A particle in a polyiamond of 28 triangles

·· ·· ▲A ·· ·· ·· ·· ·· ··
▼B ▲C ▼D ▲E ▼F ▲G ▼H ·· ··
▲I ▼J ▲K ▼L ▲M ▼N ▲O ▼P ▲Q
▼R ▲S ▼T ▲U ▼V ▲W ▼X ▲Y ▼Z
·· ▼a ·· ▼b ·· ·· ·· ·· ··

These equilateral triangles of side 1 are joined along their common edges. Bound the lowest eigenvalue λ₁ of the continuum −∇² with hard walls. Where is the particle?

Bounds are rounded outwards (lower ones down, upper ones up), and the tabulated levels μ are rounded down. Gaps come from the printed bounds.

The area is 7√3, so Faber–Krahn gives λ₁ ≥ 1.498. Along the three lattice directions, chord lengths ℓ are at most (5, 4, 4) in K, L, M, T, U and V; (4, 4, 4) in E; (5, 4, 3) in J and N. Each chord costs at least π²/ℓ², |∇ψ|² is 2/3 of the three squared derivatives' sum, and no triangle, listed or not, has a smaller Σ1/ℓ² than the first, so λ₁ ≥ (2π²/3)(1/25 + 1/16 + 1/16) ≥ 1.085.

Crouzeix–Raviart functions are linear on each triangle and match only at edge midpoints. Their lowest level μ obeys μu = 16u − 4s, where s sums u over the other edges of an edge's two triangles. By Collatz–Wielandt, the largest s/u for any positive u on the 33 inner edges bounds μ from below:

edge | u | s | s/u ≤
AD | 30 | 48 + 58 = 106 | 3.534
BC | 29 | 48 + 54 = 102 | 3.518
CD | 48 | 30 + 29 + 54 + 58 = 171 | 3.563
CJ | 54 | 29 + 48 + 41 + 74 = 192 | 3.556
DE | 58 | 30 + 48 + 49 + 81 = 208 | 3.587
EF | 49 | 58 + 81 + 37 = 176 | 3.592
EL | 81 | 58 + 49 + 91 + 92 = 290 | 3.581
FG | 37 | 49 + 26 + 56 = 131 | 3.541
GH | 26 | 37 + 56 = 93 | 3.577
GN | 56 | 37 + 26 + 79 + 57 = 199 | 3.554
IJ | 41 | 54 + 19 + 74 = 147 | 3.586
IR | 19 | 41 + 27 = 68 | 3.579
JK | 74 | 54 + 41 + 91 + 79 = 265 | 3.582
KL | 91 | 81 + 74 + 79 + 92 = 326 | 3.583
KT | 79 | 74 + 91 + 54 + 65 = 284 | 3.595
LM | 92 | 81 + 91 + 79 + 79 = 330 | 3.587
MN | 79 | 56 + 92 + 79 + 57 = 284 | 3.595
MV | 79 | 92 + 79 + 64 + 49 = 284 | 3.595
NO | 57 | 56 + 79 + 30 + 39 = 204 | 3.579
OP | 30 | 57 + 39 + 11 = 107 | 3.567
OX | 39 | 57 + 30 + 31 + 22 = 140 | 3.590
PQ | 11 | 30 + 6 = 36 | 3.273
QZ | 6 | 11 + 8 = 19 | 3.167
RS | 27 | 19 + 54 + 23 = 96 | 3.556
ST | 54 | 79 + 27 + 23 + 65 = 194 | 3.593
Sa | 23 | 27 + 54 = 81 | 3.522
TU | 65 | 79 + 54 + 64 + 36 = 233 | 3.585
UV | 64 | 79 + 65 + 36 + 49 = 229 | 3.579
Ub | 36 | 65 + 64 = 129 | 3.584
VW | 49 | 79 + 64 + 31 = 174 | 3.552
WX | 31 | 39 + 49 + 22 = 110 | 3.549
XY | 22 | 39 + 31 + 8 = 78 | 3.546
YZ | 8 | 6 + 22 = 28 | 3.500

So μ ≥ 16 − 4×284/79 = 128/79, from KT, MN and MV. Liu's bound 1/λ₁ ≤ 1/μ + (0.1893h)² allows for what such functions miss on triangles of side h. With h = 1 it gives λ₁ ≥ 1.531. From above, take a continuous piecewise linear ψ with these values on the lattice with h = 1/2, where dots lie on the wall:

             ·
           ·   ·
 ·   ·   ·   3   ·   ·   ·   ·   ·
   ·   3   7   9   9   7   3   ·
     ·   9  14  16  14   9   ·   ·   ·
   ·   7  14  18  18  15   9   4   2   ·
 ·   4  10  15  17  15  12   7   4   1   ·
   ·   5   8  10  10   8   6   4   2   ·
     ·   2   ·   4   ·   ·   ·   ·   ·
       ·   ·   ·   ·
         ·       ·

With Σψ² = 3810 and Σψψ′ = 9933 over neighbouring pairs, λ₁ ≤ 32(11430 − 9933)/(11430 + 9933) ≤ 2.243. On finer meshes, the same two methods give:

h | edges | μ | lower | upper | gap/upper | time
1/2 | 150 | 1.90497 | 1.873 | 2.232 | 16% | 20 ms
1/4 | 636 | 1.988 | 1.979 | 2.105 | 6.0% | 30 ms
1/8 | 2616 | 2.0196 | 2.017 | 2.064 | 2.3% | 70 ms
1/16 | 10608 | 2.0318 | 2.031 | 2.049 | 0.88% | 0.8 s (also bounding λ₂ to λ₅)

Given λ₂ ≥ 4.06 from the last mesh, Lehmann–Goerisch with 2617 quartic functions narrows this to 2.039859 ≤ λ₁ ≤ 2.039934.

From the largest down, the probabilities in the best trial state, and in brackets those of the Crouzeix–Raviart eigenvector at h = 1 (both uncertified), are L 14.9% (13.0%), M 13.3% (11.7%), K 12.4% (11.2%), V 7.3% (7.1%), T 7.1% (7.5%), E 7.1% (6.8%), N 6.8% (6.9%), J 5.4% (5.5%), U 4.3% (5.4%), O 2.8% (3.0%), D 2.8% (3.5%), G 2.6% (2.7%) and the other 16 together 13.2% (15.7%).